Bounds on the magnetization curve of the spin-1/2 Heisenberg antiferromagnet on the pendant-spin star lattice, J = (1/4, 1, 1/2)

Spins 1/2 sit on the infinite star lattice with one extra site hanging from every site. Its 2D cell has twelve sites (A1 to A6, B1 to B6), and A6(0,−1) is A6 shifted by (0,−1) cells. Each cell's 15 bonds form three symmetry classes:
class 1, J₁ = 1/4: A1–A2, A1–A4, A2–A4, A3–A5, A3–A6, A5–A6 (making triangles)
class 2, J₂ = 1: A1–A6(0,−1), A2–A3, A4–A5(−1,0) (making dimers)
class 3, J₃ = 1/2: A1–B3, A2–B1, A3–B2, A4–B4, A5–B5, A6–B6 (to the pendant sites, making dimers)
H = Σ J Sᵢ·Sⱼ − h Σ Sᶻᵢ counts each bond once, with ħ = 1. Bound the ground-state energy per site e at every h ≥ 0, and the field h* at which all spins become polarized.

Decimal bounds and ranges are rounded outwards (lower ends down, upper ends up). Gaps and the trial energy's size come from the rounded bounds.

Let c₁, c₂, c₃ be the mean of ⟨S·S⟩ over each class, and m that of ⟨Sᶻ⟩, which by site letter is m = (1/2)m(A) + (1/2)m(B). Then e = (1/8)c₁ + (1/4)c₂ + (1/4)c₃ − hm. A piece with total spin T has Tᶻ ≤ T, so any rising line under its levels, plotted against T, is an operator inequality in Tᶻ. Averaged over the piece's symmetry copies, it holds for these means in any state. S₁, S₂, … are a piece's spins as listed, and a sum of spins shares its letter with its quantum number.

The bond A1–A2 has levels −3/4, 1/4 at T = 0, 1, so c₁ ≥ max[−3/4, 2m(A) − 3/4].
The bond A1–A6(0,−1) likewise gives c₂ ≥ max[−3/4, 2m(A) − 3/4].
The bond A1–B3 likewise gives c₃ ≥ max[−3/4, m(A) + m(B) − 3/4].
(a) On the triangle {A1, A2, A4}, T = S₁+S₂+S₃ gives S₁·S₂ + S₁·S₃ + S₂·S₃ = (1/2)T(T+1) − 9/8. Its lowest level for each T is −3/4, 3/4 at T = 1/2, 3/2, and Tᶻ averages to 3m(A). So
  3c₁ ≥ max[−3/4, (9/2)m(A) − 3/2].
(b) On the two-arm star {A1, B3, A6(0,−1)}, K = S₂+S₃ and T = S₁+K give S₁·K = (1/2)T(T+1) − (1/2)K(K+1) − 3/8. Its lowest level for each T is −1, 1/2 at T = 1/2, 3/2, and Tᶻ averages to 2m(A) + m(B). So
  c₂ + c₃ ≥ max[−1, 3m(A) + (3/2)m(B) − 7/4].
(c) On the 5-site piece {A1, B3, A6(0,−1), A2, A4}, K = S₄+S₅, L = S₂+S₃+K and T = S₁+L give 2S₁·L + S₄·S₅ = T(T+1) − L(L+1) + (1/2)K(K+1) − 3/2. Its lowest level for each T is −11/4, −11/4, 9/4 at T = 1/2, 3/2, 5/2, and Tᶻ averages to 4m(A) + m(B). So
  5c₁ + 2c₂ + 2c₃ ≥ max[−11/4, 20m(A) + 5m(B) − 41/4].

Minimizing e under these, with c₁ ≤ 1/4, c₂ ≤ 1/4, c₃ ≤ 1/4, |m(A)| ≤ 1/2 and |m(B)| ≤ 1/2, gives a broken line:
h | optimal c₁, c₂, c₃ | optimal m(A), m(B) | e ≥
0 to 6/5 | −3/20, −3/4, −1/4 | 0, 1/2 | −43/160 − (1/4)h
6/5 to 3/2 | −1/4, −7/12, −1/6 | 1/12, 1/2 | −7/32 − (7/24)h
3/2 to 15/8 | −1/4, −5/12, −1/12 | 1/6, 1/2 | −5/32 − (1/3)h
above 15/8 | 1/4, 1/4, 1/4 | 1/2, 1/2 | 5/32 − (1/2)h
As e is concave in h, and its slope is at least −1/2, only the corners need proof, each by a positive combination of the inequalities:
  h = 0: e = (1/5)(c₂ + c₃) + (1/40)(5c₁ + 2c₂ + 2c₃) ≥ −1/5 − 11/160 = −43/160
  h = 6/5: e = (2/5)(−m(B)) + (1/5)(c₂ − 2m(A)) + (1/5)(c₃ − m(A) − m(B)) + (1/40)(5c₁ + 2c₂ + 2c₃) ≥ −1/5 − 3/20 − 3/20 − 11/160 = −91/160
  h = 3/2: e = (1/2)(−m(B)) + (1/4)(c₂ − 2m(A)) + (1/4)(c₃ − m(A) − m(B)) + (1/8)c₁ ≥ −1/4 − 3/16 − 3/16 − 1/32 = −21/32
  h = 15/8: e = (11/16)(−m(B)) + (1/4)(c₂ − 2m(A)) + (1/4)(c₃ − m(A) − m(B)) + (1/16)(2c₁ − 3m(A)) ≥ −11/32 − 3/16 − 3/16 − 1/16 = −25/32

Trial states give upper bounds. In the cone state the spins have azimuth 0° at A1, 120° at A2, 300° at A3, 240° at A4, 60° at A5, 180° at A6, 300° at B1, 120° at B2, 180° at B3, 60° at B4, 240° at B5, 0° at B6 in every cell, and one polar angle θ. So e ≤ −(9/64) sin²θ + (5/32) cos²θ − (1/2)h cos θ, which is least at cos θ = (16/19)h, up to 1.
State 1 has each class-2 bond at its lowest level with T = Tᶻ = 0, and the other spins up: c₁ = 0, c₂ = −3/4, c₃ = 0 and m = 1/4, so e ≤ −3/16 − (1/4)h.
State 2 has all spins up: c₁ = 1/4, c₂ = 1/4, c₃ = 1/4 and m = 1/2, so e ≤ 5/32 − (1/2)h.

The pieces are added one at a time below. Gaps are relative to 0.187, the size of the trial energy at h = 0. The last column is what the inequalities allow once e is at most the trial energy, before that is rounded.
h | e ≥ from bonds | with (a) | with (b) | with (c) | e ≤ | gap | m over its saturated value
0 | −0.469 | −0.407 | −0.282 | −0.269 | −0.187 (state 1) | 44% | ≤ 0.63
0.5 | −0.469 | −0.407 | −0.407 | −0.394 | −0.312 (state 1) | 44% | 0.17 to 0.69
1 | −0.594 | −0.532 | −0.532 | −0.519 | −0.437 (state 1) | 44% | 0.33 to 0.79
1.5 | −0.719 | −0.657 | −0.657 | −0.657 | −0.593 (state 2) | 34% | 0.43 to 1.00

Above h = 15/8 the lower bound equals the polarized state's energy, so h* ≤ 15/8. The cone is lower than that state up to h = 19/16. Small tilts εu, with u = 6, −6, 6, 0, 0, −6, 1, −1, −1, 0, 0, 1 on A1, A2, A3, A4, A5, A6, B1, B2, B3, B4, B5, B6, do better. As Σ(uᵢ − uⱼ)² is 432, 288 and 196 by class, they change a cell's energy by ε²/2 times hΣSᵢuᵢ² − ΣJSᵢSⱼ(uᵢ − uⱼ)² = 74h − 247/2, which is negative for h < 247/148. So 1.668 ≤ h* ≤ 1.875.